The equation of state of the t–J model on the zigzag ladder

Spin-½ electrons move on an infinite one-dimensional lattice, and the operators c are projected so that no site is doubly occupied. The bonds are of two types:
  α (first neighbours): j–(j+1), with t = −1, J = 0.5
  β (second neighbours): j–(j+2), with t = −0.5, J = 0.12
Each site has four bonds.

  H = Σ_bonds [−t T_ij + J(S_i·S_j − (1/4) n_i n_j)],

with T_ij = Σ_σ (c†_iσ c_jσ + h.c.), n_i = n_i↑ + n_i↓ and S_i the spin at i. Let e(n) be the ground-state energy per site at n electrons per site. What do bounds on it prove about the chemical potential, the charge gap at n = 1/2 and phase separation?

Bounds are rounded outwards (lower ones down, upper ones up), the lines' intercepts down and trial values Φ up; a tiny safety margin can shift even round values. Percentages come from the printed numbers.

Lower bounds come from Anderson's argument. In a symmetry-averaged state equivalent terms have equal means, so one cell of H − μ Σ n_i has the same mean as any cluster operator h with the same total coefficient for each type of term. That mean is at least the lowest level of h over all particle numbers. The coefficients are optimized on the sites 0 1 2 3 4, and then on 0 1 2 3 4 5 6 7 8 9, there with T_ij and S_i·S_j allowed on further pairs, in 11 s a point. Upper bounds are from matrix-product states of bond dimension up to 56. The gap between the two is given relative to the energy that the upper bound gains over uncorrelated sites, filled at random.

At n = 1/2, with sites numbered from 1 as listed, the coefficients on five sites, at μ = −1, round to
  h = 0.36(T_12 + T_45)/2 + 0.64(T_23 + T_34)/2 + 0.24(T_13 + T_35)/2 + 0.26 T_24 − 0.04(S_1·S_2 + S_4·S_5)/2 + 0.54(S_2·S_3 + S_3·S_4)/2 + 0.2(S_1·S_3 + S_3·S_5)/2 − 0.08 S_2·S_4 + 0.01(n_1 n_2 + n_4 n_5)/2 − 0.135(n_2 n_3 + n_3 n_4)/2 − 0.07(n_1 n_3 + n_3 n_5)/2 + 0.04 n_2 n_4 + 0.14(n_1 + n_5)/2 + 0.44(n_2 + n_4)/2 + 0.42 n_3.
With 0, 1, 2, … electrons the lowest levels are about 0.00, −0.173, −0.175, −0.177, −0.01, 0.52. The proved minimum gives e ≥ −0.1767 − 1 × 0.5 = −0.6767. A separate certificate, not shown, has less rounded coefficients, and its own minimum over all particle numbers gives −0.6751.

The table's other lower bounds, including all those on 10 sites, come from separate certificates that are not shown. Unless stated otherwise, what follows uses the better lower bound in each row. Each certificate holds at every density, as a line of slope μ below e(n).
n | lower bound, 5 sites | lower bound, 10 sites | upper bound | uncorrelated sites | gap | the better bound's line
1/5 | −0.3001 | −0.2977 | −0.2901 | −0.0062 | 2.7% | −0.0291 − 1.343n
1/4 | −0.3751 | −0.3637 | −0.3564 | −0.0097 | 2.1% | −0.0385 − 1.301n
1/3 | −0.5001 | −0.4684 | −0.4593 | −0.0172 | 2.1% | −0.0638 − 1.214n
1/2 | −0.6751 | −0.6473 | −0.6366 | −0.0388 | 1.8% | −0.1473 − n
2/3 | −0.7510 | −0.7118 | −0.6971 | −0.0689 | 2.3% | −0.8785 + 0.25n
3/4 | −0.7000 | −0.6602 | −0.6467 | −0.0872 | 2.4% | −1.333 + 0.897n
4/5 | −0.6569 | −0.6123 | −0.6003 | −0.0992 | 2.4% | −1.4587 + 1.058n
Exactly, e(0) = 0.

Since e is convex, its slopes on either side of n lie between those of any chords to a lower and a higher density. The best chords give:
  n = 1/5: μ ≥ (−0.2977 − 0)/0.2 ≥ −1.49 and μ ≤ (−0.4593 + 0.2977)/(2/15) ≤ −1.21
  n = 1/4: μ ≥ (−0.3637 − 0)/0.25 ≥ −1.46 and μ ≤ (−0.4593 + 0.3637)/(1/12) ≤ −1.14
  n = 1/3: μ ≥ (−0.4684 + 0.2901)/(2/15) ≥ −1.34 and μ ≤ (−0.6366 + 0.4684)/(1/6) ≤ −1.00
  n = 1/2: μ ≥ (−0.6473 + 0.4593)/(1/6) ≥ −1.13 and μ ≤ (−0.6971 + 0.6473)/(1/6) ≤ −0.29
  n = 2/3: μ ≥ (−0.7118 + 0.6366)/(1/6) ≥ −0.46 and μ ≤ (−0.6467 + 0.7118)/(1/12) ≤ 0.79
  n = 3/4: μ ≥ (−0.6602 + 0.6971)/(1/12) ≥ 0.44 and μ ≤ (−0.6003 + 0.6602)/0.05 ≤ 1.20
  n = 4/5: μ ≥ (−0.6123 + 0.6467)/0.05 ≥ 0.68
The charge gap at n = 1/2, the jump of the slope, is at most −0.29 + 1.13 = 0.84. Chords cannot show that it is positive.

If two densities coexist, e is linear between them. That rules out these pairs, and any that enclose them:
  0 and 1/3: mixed with weights 2/5 and 3/5, they have energy at least −0.2811, but e(1/5) ≤ −0.2901;
  1/4 and 1/2: mixed with weights 2/3 and 1/3, they have energy at least −0.4583, but e(1/3) ≤ −0.4593;
  1/3 and 2/3: mixed with weights 1/2 and 1/2, they have energy at least −0.5901, but e(1/2) ≤ −0.6366;
  1/2 and 3/4: mixed with weights 1/3 and 2/3, they have energy at least −0.6559, but e(2/3) ≤ −0.6971.

At a given μ the density minimizes e − μn. A line a + sn and a trial value Φ of e − μn then require a + (s − μ)n ≤ Φ.
  At μ = −0.9 the state with n = 1/2 reaches −0.1866, so n ≥ (−0.1866 + 0.1473)/(−1 + 0.9) ≥ 0.39 and n ≤ (−0.1866 + 0.8785)/(0.25 + 0.9) ≤ 0.61.
  At μ = −0.4 the state with n = 1/2 reaches −0.4366, so n ≥ (−0.4366 + 0.1473)/(−1 + 0.4) ≥ 0.48 and n ≤ (−0.4366 + 0.8785)/(0.25 + 0.4) ≤ 0.68.
  At μ = 0.1 the state with n = 2/3 reaches −0.7637, so n ≥ (−0.7637 + 0.1473)/(−1 − 0.1) ≥ 0.56 and n ≤ (−0.7637 + 1.3330)/(0.897 − 0.1) ≤ 0.72.
  At μ = 0.6 the state with n = 2/3 reaches −1.0971, so n ≥ (−1.0971 + 0.8785)/(0.25 − 0.6) ≥ 0.62 and n ≤ (−1.0971 + 1.4587)/(1.058 − 0.6) ≤ 0.79.